Two electrons in a triple well, in one dimension

Two electrons (ħ = m = 1) move in the continuum on the whole line, in the potential v(x) = −3 exp(−(x + 3)²/0.5625) − 3 exp(−x²/0.5625) − 3 exp(−(x − 3)²/0.5625). They have the softened Coulomb repulsion w(r) = 1/√(r² + 1). E is the lowest singlet, and E′ the lowest triplet.

Bounds, including those on v and orbital energies, are rounded outwards (lower ones down, upper ones up). Tabulated gaps come from the printed numbers.

Cutting the line at ±8 with Neumann conditions can only lower E, and v ≥ −0.001 outside. With one or two electrons out there, their repulsion dropped and the rest bounded as below, the energy is at least −1.745 − 0.001 = −1.746 or −2 × 0.001 = −0.002. So a lower bound for |x| < 8 holds on the whole line, up to −1.746.

Inside the cuts, orbitals 1 to 3 have energies of at least −1.745, −1.702, −1.655. Dropping w gives E ≥ −2 × 1.745 = −3.490.

A preliminary trial state gives E ≤ −3.24. Bazley's inequality w ≥ P[P(w + c)⁻¹P]⁻¹P − c holds for any projection P and shift c > 0. If P keeps the orbital products with energy under the cutoff −3.24 + c, all others stay at or above −3.24, and a finite matrix gives the bound. For the orbitals (1,1) alone, ⟨w⟩ ≈ 0.512 would become 1/0.5068 − 1.5 ≈ 0.473 at c = 1.5. The cutoff −1.74 keeps ten singlets and gives −3.247. The best trial state's main configurations in the first eight orbitals have these uncertified weights.
orbitals | energy | in that matrix's lowest state | in the best trial state
(2,2) | −2 × 1.702 = −3.404 | 0.4521 | 0.4522
(1,1) | −2 × 1.745 = −3.490 | 0.2905 | 0.2901
(1,3) | −1.745 − 1.655 = −3.400 | 0.2269 | 0.2270
(3,3) | −2 × 1.655 = −3.310 | 0.0304 | 0.0305
all others | – | 0.0001 | 0.0002

Rayleigh–Ritz with walls at ±8 gives upper bounds, and gaps are relative to w's effect, 0.243.
c | cutoff | Neumann states | lower | upper | gap | time
1.5 | −1.74 | 10 | −3.24686 | −3.24654 | 0.13% | 20 ms
3 | −0.24 | 30 | −3.2468149 | −3.2468055 | 0.0039% | 20 ms
10 | 6.76 | 184 | −3.2468133 | −3.2468122 | 0.00045% | 40 ms
So −3.2468133 ≤ E ≤ −3.2468122. Even without w, the enclosures of the orbital energies would leave a gap of 6.4×10⁻⁷. Removing one electron leaves one electron in [−1.74495, −1.74494], costing 1.5018622 to 1.5018733.

The same method encloses the other state.
state | bound without w (inside the cuts) | main orbitals and weight | lower | upper | minus E
lowest triplet | −3.447 | (1,2), 74% | −3.2464722 | −3.2464708 | [0.0003400, 0.0003425]

Other repulsions give:
w | E | E′ − E
0.1/√(r² + 1) | [−3.44534, −3.44533] | [0.02287, 0.02289]
0.25/√(r² + 1) | [−3.39769, −3.39768] | [0.00884, 0.00886]
0.5/√(r² + 1) | [−3.34043, −3.34042] | [0.00232, 0.00234]
1.5/√(r² + 1) | [−3.15979, −3.15978] | [0.00007, 0.00009]